Closed-walk bounds for the Γ-matrix Kitaev model on a five-coordinated tetragonal net, K = (1, 1, 1)

Spins 3/2, each with five anticommuting Hermitian matrices Γ that square to 1, sit on an infinite five-coordinated tetragonal net. Its 3D cell has eight sites (A1 to A8), and A4(1,0,0) is A4 shifted by (1,0,0) cells. Each cell's 20 bonds form three symmetry classes:
class 1, K₁ = 1: A1–A4(1,0,0), A1–A7, A2–A3, A2–A6(0,0,−1), A3–A5, A4–A8(−1,0,−1), A5–A6, A7–A8 (making chains)
class 2, K₂ = 1: A1–A3(0,−1,0), A1–A3(1,−1,0), A2–A4, A2–A4(0,1,0), A5–A7, A5–A7(0,1,0), A6–A8, A6–A8(−1,0,0) (making chains)
class 3, K₃ = 1: A1–A2, A3–A7(−1,0,0), A4–A6(−1,−1,−1), A5–A8(−1,1,0) (making dimers)
A site uses a different Γ for each of its bonds in H = Σ K ΓᵢΓⱼ. Bound the ground-state energy per site, e, without assuming a flux sector.

Bounds are rounded outwards (lower ones down, upper ones up), and a tiny safety margin can shift even round values. Gaps come from the printed bounds.

Kitaev's mapping turns H into free Majorana fermions with conserved bond signs uᵢⱼ = −uⱼᵢ = ±1. For the best signs, e = −⟨|ε|⟩/2, averaged over the eigenvalues ε of Mᵢⱼ = iKuᵢⱼ. Row sums show |ε| ≤ 5. The moments μₙ = ⟨εⁿ⟩ count closed walks, and odd loops cancel against their reverses. Let w₁, w₂ be the mean product of iu around these loops, from −1 (π flux) to 1:
w₁: A5–A6–A8–A7, four squares a cell
w₂: A1–A2–A3–A1(0,1,0)–A3(1,0,0)–A7, eight hexagons a cell
With ΣK² = 5 at A1,
  μ₂ = 5
  μ₄ = 45 + 4w₁
  μ₆ = 485 + 96w₁ + 12w₂
  μ₈ = 5729 + 1792w₁ + 384w₂ + 400v
where −1 ≤ v ≤ 1 averages the 192 further loops a cell that 8 steps can trace.

Cauchy–Schwarz gives e ≥ −√μ₂/2 ≥ −1.1181. An even polynomial that touches t = |ε| from above at 3/2 and 3 uses more:
  8019 + 6075t² − 432t⁴ + 16t⁶ − 13122t = (2t − 3)²(t − 3)²(99 + 36t + 4t²) ≥ 0.
Averaging gives 13122⟨|ε|⟩ ≤ 26714 − 192w₁ + 192w₂, which is at most 27098, at w₁ = −1 and w₂ = 1. So e ≥ −13549/13122 > −1.0326.

For a trial sector, take u = 1 along each bond as listed, but −1 on A1–A3(1,−1,0), A2–A4, A5–A7, A4(0,1,0)–A8(−1,1,−1), A7(0,1,0)–A8(0,1,0), A1(0,1,0)–A3(1,0,0) and A4(0,1,0)–A6(−1,0,−1), repeated by (1,1,0), (1,−1,0) and (0,0,1). Then w₁ = −1 and w₂ = 1, and this sector has μ₄ = 41 and μ₆ = 401. Hölder's inequality gives e ≤ −√(μ₂³/μ₄)/2 ≤ −0.8730, and polynomials under |ε| of degree 8 and 32 give −0.9627 and −1.0082. An uncertified band sum is −1.0097.

Any even polynomial above |ε| on [0, 5] bounds e from below once every loop is given its worst flux. A linear program picks one of each degree, and Sturm's theorem checks it. The last two columns describe the uncertified optimum, and like the gap they use the loop relations.
degree | loop types | e ≥ | with loop relations | relative gap to −1.0082 | touches at t | w₁, w₂
2 | 0 | −1.1181 | −1.1181 | 11% | 2.2 | –
4 | 1 | −1.0815 | −1.0815 | 7.3% | 2.0, 5.0 | −1
6 | 2 | −1.0305 | −1.0305 | 2.2% | 1.4, 3.2 | −1, 1
8 | 27 | −1.0305 | −1.0267 | 1.8% | 1.3, 3.1, 5.0 | −1, 1
10 | 204 | −1.0305 | −1.0168 | 0.85% | 1.1, 2.5, 3.5 | −0.97, 0.99
The 2854 loop relations at degree 10 are among the linear inequalities that follow when two loops' signs fix that of a third.

The best lower bound is the table's entry for degree 10 with loop relations, from a separate polynomial that isn't printed. So −1.0168 ≤ e ≤ −1.0082. At degree 10 with the loop relations, w₁ ≥ −0.16 would force e ≥ −1.0081, so over 58% of those squares have π flux; and w₂ ≤ −0.44 would force e ≥ −1.0081, so over 28% of those hexagons have zero flux. The 0.0086 between the bounds is too wide for this energy argument to fix the sign of w₂.